The order of the low levels of F₂¹⁶⁺ at R = 0.4 bohr

Two electrons move in the continuum around fixed nuclei: F(1) and F(2) are a distance R apart, where R = 0.4. In atomic units Ĥ = h₁ + h₂ + 1/r₁₂, with h = −∇²/2 − 9/r_F(1) − 9/r_F(2). Energies omit the nuclear repulsion, 81/0.4 = 202.5. The point group is D∞h, of whose rotations about the z axis only multiples of 45° are used to sort the states. Levels are numbered 1¹Σg⁺, 2¹Σg⁺, … in each sector. How much of their order can be proved?

Bounds are rounded outwards (lower ones down, upper ones up). Gaps come from the printed numbers.

The states of h below −13.9 are counted by the eigenvalues above 1 of its Birman–Schwinger kernel. Expanding that in 1300 Sturmians, with a bound on the rest, shows that eigenvalue number 14 is at most 0.947, so there are only 13: 3×σg + 2×σu + 2×πu + πg + δg. Gaussian orbitals |i⟩ approximate those, and 2×σg + πg + σu + πu more allow for correlation. Bounds on their residuals prove h ≥ Σ eᵢ|i⟩⟨i| − 13.9(1 − P), where P projects on all 20. These are the main ones used below, with their radius about the centre of charge and their e:

orbital | √⟨r²⟩ | e
1σg | 0.243 | −67.679
1σu | 0.280 | −56.740
1πu | 0.424 | −29.507
2σg | 0.600 | −24.269
3σg | 0.48 | −22.244
2σu | 0.70 | −20.138
1πg | 0.61 | −18.688
1δg | 0.71 | −16.057

Without repulsion a configuration has its bare energy, the sum of its e. A state with an electron outside P is only known to lie above −67.679 − 13.9 = −81.579, a ceiling on every bound from these orbitals. Bazley's projection restores part of the repulsion: by Cauchy–Schwarz, 1/r₁₂ is at least the operator that is (Q r₁₂ Q)⁻¹ on a set Q of configurations and 0 elsewhere, so that replacement lowers every level. Here Q holds all 400 products, and the true Ĥ in the same space gives upper bounds (5.4 s). Each gap is relative to the level's distance below the one-electron ion at −67.674.

level | leading configuration (uncertified) | its bare energy | lower | upper | gap
1¹Σg⁺ | (1σg)² 99% | −67.679 − 67.679 = −135.358 | −131.458 | −131.171 | 0.45%
1³Σu⁺ | 1σg 1σu over 99% | −67.679 − 56.740 = −124.419 | −121.923 | −121.872 | 0.094%
1¹Σu⁺ | 1σg 1σu over 99% | −67.679 − 56.740 = −124.419 | −119.352 | −118.674 | 1.3%
2¹Σg⁺ | (1σu)² 99% | −56.740 − 56.740 = −113.480 | −109.654 | −109.180 | 1.1%
1³Πu | 1σg 1πu over 99% | −67.679 − 29.507 = −97.186 | −94.831 | −94.757 | 0.27%
1¹Πu | 1σg 1πu over 99% | −67.679 − 29.507 = −97.186 | −94.480 | −94.282 | 0.74%
1³Σg⁺ | 1σg 2σg over 99% | −67.679 − 24.269 = −91.948 | −90.102 | −90.055 | 0.21%
3¹Σg⁺ | 1σg 2σg over 99% | −67.679 − 24.269 = −91.948 | −89.882 | −89.743 | 0.63%
2³Σg⁺ | 1σg 3σg over 99% | −67.679 − 22.244 = −89.923 | −87.688 | −87.511 | 0.89%
4¹Σg⁺ | 1σg 3σg 99% | −67.679 − 22.244 = −89.923 | −87.453 | −87.047 | 2.1%
2³Σu⁺ | 1σg 2σu over 99% | −67.679 − 20.138 = −87.817 | −86.162 | −86.104 | 0.31%
2¹Σu⁺ | 1σg 2σu 99% | −67.679 − 20.138 = −87.817 | −86.042 | −85.917 | 0.69%
1¹Πg | 1σg 1πg 76% | −67.679 − 18.688 = −86.367 | −84.688 | −84.600 | 0.52%
1³Πg | 1σg 1πg 86% | −67.679 − 18.688 = −86.367 | −84.628 | −84.520 | 0.64%
2³Πg | 1σu 1πu 86% | −56.740 − 29.507 = −86.247 | −83.789 | −83.693 | 0.60%
2¹Πg | 1σu 1πu 75% | −56.740 − 29.507 = −86.247 | −83.542 | −83.284 | 1.7%
1³Δg | 1σg 1δg over 99% | −67.679 − 16.057 = −83.736 | −82.310 | −82.092 | 1.5%
1¹Δg | 1σg 1δg over 99% | −67.679 − 16.057 = −83.736 | −82.305 | −82.065 | 1.7%

The same calculation puts every other level at −81.579 or above, so exactly 6·1 + 4·2 + 4·3 + 4·6 = 50 states lie lower, counting each level's spin and spatial degeneracy. The proved order is 1¹Σg⁺ < 1³Σu⁺ < 1¹Σu⁺ < 2¹Σg⁺ < 1³Πu < 1¹Πu < 1³Σg⁺ < 3¹Σg⁺ < 2³Σg⁺ < 4¹Σg⁺ < 2³Σu⁺ < 2¹Σu⁺ < {1¹Πg, 1³Πg} < 2³Πg < 2¹Πg < {1³Δg, 1¹Δg}, with overlapping enclosures in braces.

Separate Temple–Lehmann bounds with correlated Gaussians narrow 1¹Σg⁺ to [−131.179603, −131.179479], 1³Σu⁺ to [−121.8745598, −121.8745061] and 1¹Σu⁺ to [−118.6972263, −118.6971410].

Where one configuration makes up at least half of both a triplet and a singlet of the same symmetry, the best of these enclosures test Hund's rule. The means are those of the pure configuration in each spin:

configuration | levels | ⟨r₁₂⟩ | ⟨1/r₁₂⟩ | singlet − triplet | lower level
1σg 1σu | 1³Σu⁺, 1¹Σu⁺ | 0.436, 0.232 | 2.55, 5.85 | [3.1772798, 3.1774188] | triplet
1σg 1πu | 1³Πu, 1¹Πu | 0.476, 0.431 | 2.45, 2.98 | [0.277, 0.549] | triplet
1σg 2σg | 1³Σg⁺, 3¹Σg⁺ | 0.609, 0.598 | 1.91, 2.25 | [0.173, 0.359] | triplet
1σg 3σg | 2³Σg⁺, 4¹Σg⁺ | 0.497, 0.484 | 2.43, 2.90 | [0.058, 0.641] | triplet
1σg 2σu | 2³Σu⁺, 2¹Σu⁺ | 0.690, 0.686 | 1.73, 1.95 | [0.062, 0.245] | triplet
1σg 1πg | 1³Πg, 1¹Πg | 0.609, 0.604 | 1.97, 2.11 | [−0.168, 0.028] | undecided
1σu 1πu | 2³Πg, 2¹Πg | 0.476, 0.469 | 2.47, 2.70 | [0.151, 0.505] | triplet
1σg 1δg | 1³Δg, 1¹Δg | 0.707, 0.706 | 1.64, 1.67 | [−0.213, 0.245] | undecided